A particle in a wavy disc with the harmonics 4 and 5

A hard wall follows (0.6ρ cos t, ρ sin t), with ρ = 1 + 0.05 cos 4t + 0.05 cos 5t. Bound the lowest eigenvalue λ of the continuum −∇² inside.

Bounds, including those on the sums u and v, are rounded outwards (lower ones down, upper ones up). Percentages come from the printed bounds.

The area is 0.6015π, so Faber–Krahn gives λ ≥ 9.614. In polar coordinates, these two sums solve −∇²ψ = k²ψ exactly, for k = 3.27 and 3.35:

u = J₀(3.27r) + 0.03 J₁(3.27r) cos θ − 0.57 J₂(3.27r) cos 2θ + 0.29 J₃(3.27r) cos 3θ + 0.71 J₄(3.27r) cos 4θ + 2.4 J₅(3.27r) cos 5θ
v = J₀(3.35r) − 0.53 J₂(3.35r) cos 2θ + 0.32 J₃(3.35r) cos 3θ + 0.56 J₄(3.35r) cos 4θ + 1.9 J₅(3.35r) cos 5θ

Along the part of the wall that symmetry doesn't repeat, with each term rounded to three decimals and left out if that gives zero:

t | r, θ | u on the wall | v on the wall
0° | 0.660, 0.0° | 0.134 + 0.017 − 0.220 + 0.045 + 0.032 + 0.024 = 0.032 | 0.104 − 0.211 + 0.053 + 0.027 + 0.021 = −0.006
15° | 0.659, 24.1° | 0.136 + 0.015 − 0.147 + 0.014 − 0.003 − 0.012 = 0.003 | 0.106 − 0.140 + 0.016 − 0.003 − 0.011 = −0.032
30° | 0.672, 43.9° | 0.112 + 0.012 − 0.009 − 0.031 − 0.034 − 0.020 = 0.030 | 0.082 − 0.008 − 0.036 − 0.029 − 0.018 = −0.009
45° | 0.754, 59.0° | −0.032 + 0.008 + 0.118 − 0.061 − 0.028 + 0.019 = 0.024 | −0.062 + 0.112 − 0.071 − 0.024 + 0.017 = −0.028
60° | 0.917, 70.9° | −0.259 + 0.003 + 0.218 − 0.075 + 0.022 + 0.102 = 0.011 | −0.283 + 0.203 − 0.087 + 0.019 + 0.090 = −0.058
75° | 1.050, 80.9° | −0.370 + 0.001 + 0.252 − 0.050 + 0.111 + 0.128 = 0.072 | −0.382 + 0.230 − 0.057 + 0.093 + 0.111 = −0.005
90° | 1.050, 90.0° | −0.370 + 0.266 + 0.138 = 0.034 | −0.382 + 0.242 + 0.116 = −0.024
105° | 0.956, 99.1° | −0.299 − 0.001 + 0.263 + 0.044 + 0.085 − 0.088 = 0.004 | −0.320 + 0.243 + 0.051 + 0.072 − 0.077 = −0.031
120° | 0.871, 109.1° | −0.204 − 0.004 + 0.215 + 0.069 + 0.019 − 0.082 = 0.013 | −0.231 + 0.202 + 0.079 + 0.016 − 0.072 = −0.006
135° | 0.813, 121.0° | −0.123 − 0.007 + 0.125 + 0.071 − 0.036 − 0.026 = 0.004 | −0.152 + 0.118 + 0.083 − 0.030 − 0.023 = −0.004
150° | 0.734, 136.1° | 0.002 − 0.011 − 0.009 + 0.038 − 0.046 + 0.030 = 0.004 | −0.028 − 0.009 + 0.045 − 0.039 + 0.027 = −0.004
165° | 0.642, 155.9° | 0.166 − 0.016 − 0.143 − 0.013 − 0.003 + 0.011 = 0.002 | 0.137 − 0.136 − 0.015 − 0.003 + 0.009 = −0.008
180° | 0.600, 180.0° | 0.246 − 0.017 − 0.196 − 0.036 + 0.023 − 0.015 = 0.005 | 0.218 − 0.188 − 0.042 + 0.019 − 0.014 = −0.007

A fine grid with a bound on the second derivative proves u ≥ 0.0019 and v ≤ −0.0017 on the whole wall. As v(0) = 1, a nodal domain of v lies inside, so λ ≤ 3.35² = 11.2225. If u were negative somewhere inside, that nodal domain would have the level 3.27², and so by Faber–Krahn an area of at least 0.5408π. For r ≤ 0.3, |Jₘ(x)| ≤ (x/2)ᵐ/m! gives u ≥ J₀(0.981) − 0.092 > 0. The remaining area 0.5115π is too small. So u is positive, and by Barta λ ≥ 3.27² = 10.6929. Linear programs for the coefficients, which must leave a margin for the gaps in the grid, give:

highest order | lower | upper | gap/upper | time
0 | 5.0 | 16.1 | 69% | 0.2 s
1 | 5.2 | 14.6 | 64% | 0.4 s
2 | 9.5 | 12.3 | 23% | 0.5 s
4 | 10.0 | 11.7 | 15% | 0.6 s
7 | 10.73 | 11.13 | 3.6% | 0.9 s
11 | 10.86 | 11.00 | 1.3% | 1.2 s
17 | 10.902 | 10.958 | 0.51% | 1.7 s

The best lower bound, 10.902, beats Faber–Krahn by 13%.